One electron on the bare nuclei of C₂H₆NOP (SMILES NC(=O)CP)

The 11 nuclei of C₂H₆NOP are fixed by this idealized Z-matrix, in bohr and degrees:
N1
C2 N1 2.6
O3 C2 2.3 N1 121
C4 C2 2.85 N1 116 O3 175
P5 C4 3.5 C2 119 N1 30
H6 N1 1.9 C2 121 O3 165
H7 N1 1.9 C2 117 O3 10
H8 C4 2.05 C2 107 N1 155
H9 C4 2.05 C2 107 N1 −90
H10 P5 2.65 C4 97 C2 170
H11 P5 2.65 C4 97 C2 70
One nonrelativistic electron in ℝ³ has H = −½Δ − Σ Zᵢ/rᵢ in atomic units. We enclose the deepest levels of this ion, C₂H₆NOP⁴⁷⁺.

Bounds are rounded outwards (lower ones down, upper ones up). Percentages come from the printed numbers.

Near a nucleus Z, the other 10 attract by Φ + U₁ + U₂ + …, where the multipole Uₗ has the angular mean square (Mₗrˡ)²/(2l+1), so M₁ is the field. Its 1s level should be near e = −Z²/2 − Φ. Distances are shown rounded, but all sums use them unrounded.
O3: Φ = 7/4.27 + 6/2.3 + 6/4.53 + 15/7.58 + 1/5.95 + 1/4.67 + 1/4.80 + 1/5.38 + 1/9.08 + 1/7.75 ≈ 8.569, so e ≈ −40.569. The fields, 1.1 from C2, 0.38 from N1, 0.29 from C4, 0.26 from P5 and 6 more, combine to M₁ = 2.08; M₂ = 0.622 and M₃ = 0.227.
P5: Φ = 7/5.90 + 6/5.48 + 8/7.58 + 6/3.5 + 1/4.99 + 1/7.71 + 1/4.62 + 1/4.52 + 2×1/2.65 ≈ 6.574, so e ≈ −119.074. The fields, 0.49 from C4, 0.20 from N1, 0.20 from C2, 0.14 from H10 and 6 more, combine to M₁ = 1.03; M₂ = 0.165 and M₃ = 0.060.

Cutting space into disjoint balls and their exterior, with Neumann conditions, lowers every level. For a nucleus alone in a ball of radius d, the slopes of hydrogen's regular s and p solutions at Zd give floors, in units of Z²: P (d = 1) has its first two levels above −0.501×225 and −0.126×225; O (d = 1) has its first two levels above −0.501×64 and −0.159×64; N (d = 0.7) has no level under −0.508×49; C (d = 0.7) has no level under −0.522×36; H (d = 0.5) has no level under −3.056. In N1's ball the others attract by at most Σ Z/(distance − 0.7) ≈ 6/1.9 + 8/3.57 + 6/3.92 + 15/5.20 + 2×1/1.2 + 1/5.52 + 1/4.81 + 1/7.57 + 1/5.77, which rounds up to 12.2. The exterior's potential is harmonic, so it is lowest on some ball's surface. For each ball, here are that attraction, the floors under its first two levels, and the floor under the potential on its surface.
ball | others | first | second | surface
N1 | 12.2 | −37.1 | – | −22.2
C2 | 16.2 | −35.0 | – | −24.8
O3 | 12.0 | −44.1 | −22.2 | −20.0
C4 | 14.5 | −33.3 | – | −23.1
P5 | 8.6 | −121.4 | −37.0 | −23.6
H6 (the worst H) | 14.0 | −17.1 | – | −16.0
So at most 2 levels lie under ρ = −37.1, set by N1's first level, and the ground energy is at least −121.4, against −1152 for the united atom. The balls tried give no ρ a full hartree above the 1s levels of C and N, so those aren't enclosed.

With that count, Temple's lower bound lies about σ²/(−37.1 − e) under the energy of a trial function with variance σ². A plain 1s has σ² ≈ M₁²/Z² + 9M₂²/2Z⁴ + 45M₃²/Z⁶. The factor 1 + Σ Uₗ(1/(lZ²) + r/((l+1)Z)), over l ≤ L, cancels those multipoles and gains about 9M₁²/4Z⁴ + 15M₂²/2Z⁶ + 525M₃²/8Z⁸.
O3: σ² ≈ 2.08²/64 + 0.622²/910 + 0.227²/5825 ≈ 0.068, and with every remainder bounded it is at most 0.069, costing 0.069/3.47 = 0.020. Polarizing gains 0.0024 + 1.1×10⁻⁵ + 2.0×10⁻⁷, and leaves σ² ≤ 0.00066, 6.0×10⁻⁵, 4.6×10⁻⁵ for L = 1, 2, 3.
P5: σ² ≈ 1.03²/225 + 0.165²/11250 + 0.060²/253125 ≈ 0.0047, and with every remainder bounded it is at most 0.0048, costing 0.0048/82.0 = 5.9×10⁻⁵. Polarizing gains 4.7×10⁻⁵ + 1.8×10⁻⁸ + 9.2×10⁻¹¹, and leaves σ² ≤ 2.7×10⁻⁶, 3.2×10⁻⁸, 1.7×10⁻⁸ for L = 1, 2, 3.

Lehmann's method treats the 2 functions together: if (H−λ)(H−ρ) is negative on the span of m of them, m levels lie between λ and ρ. Terms between sites are bounded by Cauchy–Schwarz. This and Ritz's upper bounds take 0.2 s of interval arithmetic. The table has each level's enclosure without polarization, its widths before rounding as L grows, and the best enclosure.
level | near | L=0 | widths at L=1, 2, 3 | best | width/Φ
1 | P5 | [−119.074463, −119.074405] | 3×10⁻⁸, 4×10⁻¹⁰, 2×10⁻¹⁰ | [−119.074452284, −119.074452283] | 2×10⁻⁸%
2 | O3 | [−40.590, −40.569] | 0.0002, 2×10⁻⁵, 1×10⁻⁵ | [−40.57168, −40.57166] | 0.0002%

To more digits O3's e is in [−40.5692663, −40.5692662], so level 2 lies between 0.00239 and 0.00242 below it. The balls' −121.4 was 2.0% too low.